Choosing moments to bound the energy of a seven-site cluster with 10 bonds in the Hubbard model

The seven sites have one orbital each, and the 10 bonds are 1–2–3–4–5–6, 1–5, 1–6, 2–7, 3–5 and 5–7. The Hamiltonian is H = −t Σ hᵢⱼ + U Σ nᵢ↑nᵢ↓, where hᵢⱼ = Σσ (c†ᵢσ cⱼσ + h.c.) hops along a bond. Here t = −1 and U = 6, so energies are in units of |t|.

E₀ is the lowest energy of this finite lattice model with nine electrons. Which of 10 families of constraints raise a lower bound on it most?

Bounds are rounded outwards (lower ones down, upper ones up), and in the table of candidates, shares between 1.5% and 2% are rounded down. Unless stated otherwise, gaps and percentages come from the printed numbers.

The one-electron levels are −2.460, −1.381, −1, 0, 0.766, 1 and 3.075, so nine free electrons leave an open shell, with one in the orbital at 0.766, at a total of −8.92. With the interaction, the best determinant found gives E₀ ≤ 6.9350, and a Lanczos vector of spin 1/2 over 735 determinants gives E₀ ≤ 5.9022. Their difference, 1.0328, serves as the correlation energy.

A ground state chosen with total Sᶻ = ½ makes the matrix ⟨A†B⟩ positive semidefinite for A, B in any list of operators, and has ⟨A†(Σnᵢ − 9)⟩ = ⟨A†(Sᶻ − ½)⟩ = 0, so the least ⟨H⟩ under these conditions is a lower bound. The first list has 1, cᵢσ, nᵢ, nᵢ↑nᵢ↓, cᵢ↑cᵢ↓, the spins Sᵢ and their adjoints. Averaging over the symmetry (1↔3, 4↔6) leaves 178 unknown moments, and the bound is 3.0843. No state has the optimal moments found. They make site 1 empty, single and double with probabilities p₀ = 0.000, p₁ = 0.806 and p₂ = 0.194, for which Cauchy–Schwarz limits √(⟨h₁₂⟩² + ⟨h₁₅⟩² + ⟨h₁₆⟩²) to √(8p₁)(√p₀ + √p₂) = 1.12, yet they have √(0.560² + 0.851² + 1.470²) = 1.79.

At site 1 the equations of motion are
  [c₁↑, H] = c₂↑ + c₅↑ + c₆↑ + 6n₁↓c₁↑,
  [n₁↓c₁↑, H] = 6n₁↓c₁↑ + (n₁↓c₂↑ − S⁻₁c₂↓ + c†₂↓c₁↑c₁↓) + (n₁↓c₅↑ − S⁻₁c₅↓ + c†₅↓c₁↑c₁↓) + (n₁↓c₆↑ − S⁻₁c₆↓ + c†₆↓c₁↑c₁↓).
They suggest some of these 10 candidates, each taken together with adjoints, spin-rotated images and i ↔ j:
- Hubbard operators: nᵢ↓cᵢ↑ on the 7 sites
- bond hops: c†ᵢσ cⱼσ′ on the 10 bonds
- bond pairs: cᵢσ cⱼσ′ on the 10 bonds
- spin-dressed electrons: Sᶻᵢcⱼ↑ + S⁻ᵢcⱼ↓ on the 10 bonds
- charge-dressed electrons: nᵢcⱼ↑ on the 10 bonds
- exchange operators: Sᵢ·Sⱼ on the 10 bonds
- spin twists: Sᵢ×Sⱼ on the 10 bonds
- distant spin dressings: Sᶻᵢcₖ↑ + S⁻ᵢcₖ↓ on the 11 pairs i, k two bonds apart
- distant pair dressings: c†ₖ↓cᵢ↑cᵢ↓ on the 11 pairs i, k two bonds apart
- two-site density matrices: ρ ⪰ 0 on the 10 bonds

Each round tries every candidate left. The table gives the share of the remaining gap that it closes, and the best is kept. A row ends when its family is kept. We stop after six rounds. Figures for sets whose bounds aren't printed use unrounded values.

candidate | round 1 | round 2 | round 3 | round 4 | round 5 | round 6
Hubbard operators | 59%
bond hops | 48% | 13% | 5% | 4% | 4% | 6%
bond pairs | 23% | <0.1% | <0.1% | 0% | <0.1% | 1.5%
spin-dressed electrons | 0% | 63%
charge-dressed electrons | 12% | 32% | 21% | 23%
exchange operators | 0% | 0% | 0.1% | 0.2% | 0.2% | 0.1%
spin twists | 0% | 0% | 0.2% | 0% | 0% | 0%
distant spin dressings | 0% | 41% | 35%
distant pair dressings | 4% | 8% | 4% | 6% | 13%
two-site density matrices | 36% | 20% | 6% | 5% | 0.4% | 0.4%

round | added | moments | largest block | seconds for the kept set | E₀ ≥ | gap/correlation energy
1 | Hubbard operators | 252 | 14 | 0.05 | 4.7452 | 112%
2 | spin-dressed electrons | 653 | 22 | 0.5 | 5.4741 | 41%
3 | distant spin dressings | 1393 | 34 | 2.2 | 5.6223 | 27%
4 | charge-dressed electrons | 2135 | 46 | 8.9 | 5.6856 | 21%
5 | distant pair dressings | 3179 | 58 | 16 | 5.7145 | 18%
6 | bond hops | 3369 | 58 | 23 | 5.7258 | 17%

The spin-dressed electrons work together with the Hubbard operators: they raise the bound by under 0.001 in round 1, but by 0.7289 in round 2. Once the Hubbard operators are in, the gain from bond hops falls from 1.343 to 0.150. Leaving one family out of the final set multiplies its gap by 3.7 (Hubbard operators), 2.3 (spin-dressed electrons), 1.68 (distant spin dressings), 1.38 (charge-dressed electrons), 1.17 (distant pair dressings) and 1.06 (bond hops).

Here are some uncertified moments of the optima found, beside the symmetry-averaged trial state's. Spin correlations are left out where the energy needn't fix them yet.

moment | round 1 | round 2 | round 6 | trial state
⟨n₁⟩ | 1.303 | 1.293 | 1.288 | 1.212
⟨n₂⟩ | 1.254 | 1.297 | 1.302 | 1.429
⟨n₄⟩ | 1.311 | 1.261 | 1.271 | 1.192
⟨n₅⟩ | 1.318 | 1.329 | 1.332 | 1.369
⟨n₇⟩ | 1.201 | 1.265 | 1.249 | 1.395
⟨n₁↑n₁↓⟩ | 0.321 | 0.318 | 0.315 | 0.252
⟨n₂↑n₂↓⟩ | 0.266 | 0.319 | 0.325 | 0.447
⟨n₄↑n₄↓⟩ | 0.321 | 0.283 | 0.295 | 0.225
⟨n₅↑n₅↓⟩ | 0.348 | 0.368 | 0.374 | 0.410
⟨n₇↑n₇↓⟩ | 0.211 | 0.279 | 0.263 | 0.406
⟨h₁₂⟩ | −0.639 | −0.602 | −0.558 | −0.438
⟨h₁₅⟩ | −0.652 | −0.703 | −0.701 | −0.756
⟨h₁₆⟩ | −1.103 | −0.982 | −0.966 | −1.075
⟨h₂₇⟩ | −0.894 | −0.910 | −0.887 | −1.024
⟨h₄₅⟩ | −0.830 | −0.795 | −0.818 | −0.740
⟨S₁·S₂⟩ | – | −0.101 | −0.052 | −0.037
⟨S₁·S₅⟩ | – | −0.103 | −0.089 | −0.098
⟨S₁·S₆⟩ | – | −0.237 | −0.219 | −0.375
⟨S₂·S₇⟩ | – | −0.206 | −0.197 | −0.120

The mean occupations per one-electron orbital, each rounded on its own, are:

level | round 1 | round 2 | round 6 | trial state
−2.460 | 1.998 | 1.971 | 1.950 | 1.955
−1.381 | 1.993 | 1.899 | 1.903 | 1.858
−1.000 | 1.945 | 1.891 | 1.857 | 1.761
0.000 | 1.417 | 1.579 | 1.573 | 1.824
0.766 | 0.825 | 0.816 | 0.815 | 1.063
1.000 | 0.698 | 0.674 | 0.715 | 0.360
3.075 | 0.124 | 0.170 | 0.187 | 0.180

With the multipliers checked in interval arithmetic, the families kept give 5.7258 ≤ E₀ ≤ 5.9022. For other values of U, here is the bracket with the first list and Hubbard operators, and the share of it that one more family closes.

U | −8 | −2 | 1 | 2 | 4 | 8 | 16
E₀ ≤ | −36.487 | −14.975 | −6.140 | −3.520 | 1.355 | 10.263 | 26.892
E₀ ≥ | −37.901 | −15.471 | −6.285 | −3.940 | 0.481 | 8.926 | 25.293
bond hops | 7% | 18% | 28% | 20% | 14% | 13% | 14%
bond pairs | 0% | 0% | 0% | 0% | 0% | <0.1% | <0.1%
spin-dressed electrons | 18% | 27% | 69% | 69% | 65% | 62% | 62%
charge-dressed electrons | 38% | 40% | 42% | 36% | 33% | 33% | 36%
exchange operators | 0% | 0% | 0% | 0% | 0% | 0% | 0%
spin twists | 0% | 0% | 0% | 0% | 0% | 0% | 0%
distant spin dressings | 13% | 24% | 63% | 56% | 45% | 37% | 29%
distant pair dressings | 20% | 24% | 27% | 15% | 10% | 7% | 4%
two-site density matrices | 22% | 13% | 22% | 21% | 20% | 21% | 25%